Critical couplings of two, three and many bosons with the attraction r³e^(−r)

In the 3D continuum (ħ = 1), N bosons have H = Σ pᵢ²/2 − gΣ v(rᵢⱼ), with v = r³e^(−r). Let g(N) be the infimum of the g at which H takes negative values. Bound g(3), and compare with g(2).

Final and intermediate bounds are rounded outwards (lower ones down, upper ones up), with the terms of ⟨v⟩ rounded down and the closing ranges of g inwards. Gaps come from the printed bounds.

1. Reduction to a pair. Since Σ pᵢ² ≥ Σ (pᵢ − pⱼ)²/N, H is at least 2/N of a sum of two-body Hamiltonians with coupling Ng/2. So g(N) ≥ 2g(2)/N. As v ≥ 0, by Birman and Schwinger 1/g(2) is the largest eigenvalue of the s-wave kernel K = √v(r)·min(r, r′)·√v(r′) on r > 0. No eigenvalue is negative, so the largest lies between tr K²/tr K and √(tr K²) ≤ tr K.

2. The trace. tr K = ∫rv dr = 24, so g(2) ≥ 0.04166 and g(3) ≥ 2·0.04166/3 ≥ 0.02777.

3. The trace of the square. tr K² = 2∫vI dr, where I = ∫₀ʳ s²v ds = 120 − (120 + 120r + 60r² + 20r³ + 5r⁴ + r⁵)e^(−r). Collecting equal exponents, tr K² = 2(720 − 8595/16) = 2925/8. So 0.05229 ≤ 1/√(tr K²) ≤ g(2) ≤ tr K/tr K² ≤ 0.06565, and g(3) ≥ 2·0.05229/3 = 0.03486.

4. Three bosons. In exp(−(1/16)(r₁₂ + r₁₃ + r₂₃)), integrating out the third particle gives r₁₂ the density (r²/448 + r³/3584 + r⁴/86016)e^(−r/4), so ⟨v⟩ ≥ 0.07021 + 0.04213 + 0.00983 = 0.12217. By parts, the kinetic energy for each pair is (1/16)⟨1/r⟩ = 5/896, and ⟨H⟩ < 0 once g⟨v⟩ exceeds it. So g(3) ≤ (5/896)/0.12217 ≤ 0.04568.

5. Many bosons. With all in e^(−r/5), r₁₂ has the density (r²/250 + r³/625 + 2r⁴/9375)e^(−0.4r), so ⟨v⟩ ≥ 0.06374 + 0.10928 + 0.07285 = 0.24587. The relative kinetic energy is 0.02(N − 1), against gN(N − 1)⟨v⟩/2. So N·g(N) ≤ 0.04/0.24587 ≤ 0.1627, while step 1 gives N·g(N) ≥ 0.10458.

Result: 0.03486 ≤ g(3) ≤ 0.04568. Relative to the lower bound on g(2), 0.05229, the gaps are 34.3% (trace) and 20.7% (trace of the square). For 0.04568 < g < 0.05229, three bind and two don't. For 0.03254 < g < 0.03486, five have negative energy and three don't. Numerically g(2) ≈ 0.05277 (uncertified).